A spin glass with unequal bonds on the triangular lattice, repeating every 9 sites

The infinite triangular lattice consists of the integer points (x, y), with metric R² = x² + xy + y². Spins σ = ±1 have H = −Σ J σσ′, with bonds on the pairs at R² = 1. The couplings have periods (3,0) and (0,3). Counting x from 0 along each row, the rows y = 0 to 2 of a cell are abc, def, ghi. Two letters name a bond, which may cross into the next cell. Unless listed, J = 1.

Sample 1: J = −1 on be, bi, de, dg, eg, eh; J = −2 on fh; J = 2 on ab, ce, fi, gh; J = −3 on ac, cf; J = 3 on ah, bh, ci, df, gi.
Sample 2: J = −1 on ag, ah, be, ci, dg, ef, eg, fi; J = −2 on ab, bc; J = 2 on bh, cg, de, eh; J = −3 on af, gi, hi; J = 3 on ac, cf, df, gh.
Sample 3: J = −1 on ah, bh, df, dg; J = 2 on af, bd, bi, di; J = −3 on eg, gh, hi; J = 3 on ad, ag, bc, cg.
Sample 4: J = −1 on dg; J = −2 on af, fi; J = 2 on bc, be, cg, de; J = −3 on ce, df, di; J = 3 on ac.

Bound each sample's ground-state energy per cell, E₀, over all configurations of the infinite lattice.

Per cell, E = −S + 2W, where S is the sum of the strengths |J|, and W is that sum over the broken (positive) terms. A loop with a negative product of J is frustrated: it must break a bond. If such loops are weighted so that those through each term add to at most its strength, their total weight is at most W. Those tried here repeat no letter, and loops must close in the infinite lattice.

Sample 1 has S = 46. Its shortest candidates have 3 terms (acg, bce, bci, bhi, cef, deg, dgi, fhi), and the best weights give W ≥ 5. Breaking ag, bc, dg, ef, hi in every cell would pay for these, but gives acgh no break. Allowing up to 4, 5 terms (22, 46 candidates) gives 7, 8.
The certificate puts weight 2 on acigh; 1 on acg, bci, cef, dgi, fhi, cehf. So E₀ ≥ −46 + 2·8 = −30.
Setting σ = +1 only on c, e, h, and reversing all spins with each step of (0,3), breaks ag, bc, dg, ef, eh, gh, hi, so W = 8 and E₀ = −30. The shortest loops proved 63% of W. A ground state can break terms with spare strength only at zero density, and here these are ab, ad, af, ah, bd, be, bh, cf, de, df, eg, fi.

Sample 2 has S = 47. Its shortest candidates have 3 terms (abd, acf, acg, adf, bde, bhi, cef, dfi, efh, egh), and the best weights give W ≥ 9. Breaking ac, ad, bd, bi, di, ef, eg in every cell would pay for these, but gives bcih no break. Allowing up to 4, 5 terms (24, 54 candidates) gives 11, 12.
The certificate puts weight 2 on acf; 1 on adf, acg, bde, cef, dfi, egh, abih, bcih, dehg, bcgih. So E₀ ≥ −47 + 2·12 = −23.
Setting σ = +1 only on a, i breaks ac, ad, bc, be, bi, dg, di, ef, eg, so W = 12 and E₀ = −23. The shortest loops proved 75% of W. Strength is spare on ab, df, fh, gh, gi.

Sample 3 has S = 45. Its shortest candidates have 3 terms (adf, dfi, dgi, fhi), and the best weights give W ≥ 3. Breaking df, dg, fh in every cell would pay for these, but gives degi no break. Allowing up to 4 terms (10 candidates) gives 4.
The certificate puts weight 1 on adf, fhi, cgdi, degi. So E₀ ≥ −45 + 2·4 = −37.
Setting σ = +1 only on g, i, and reversing all spins with each step of (0,3), breaks df, di, fi, so W = 4 and E₀ = −37. The shortest loops proved 75% of W. Strength is spare on ab, ac, ad, af, ag, ah, bc, bd, be, bh, bi, ce, cf, cg, ef, eg, eh, gh, hi.

Sample 4 has S = 41. Its shortest candidates have 3 terms (acf, bce, cef, deg, dfi, fhi), and the best weights give W ≥ 6. Breaking bc, cf, dg, fi in every cell would pay for these, but gives beci no break. Allowing up to 4 terms (18 candidates) gives 7.
The certificate puts weight 2 on bce, dfi; 1 on acf, dehg, degi. So E₀ ≥ −41 + 2·7 = −27.
Setting σ = +1 only on a, b, c, d, and reversing all spins with each step of (0,3), breaks be, cf, de, fi, so W = 7 and E₀ = −27. The shortest loops proved 86% of W. Strength is spare on ab, ac, ad, af, ag, ah, bd, bh, bi, ce, cg, ci, df, ef, fh, hi.

All this took 0.1 s.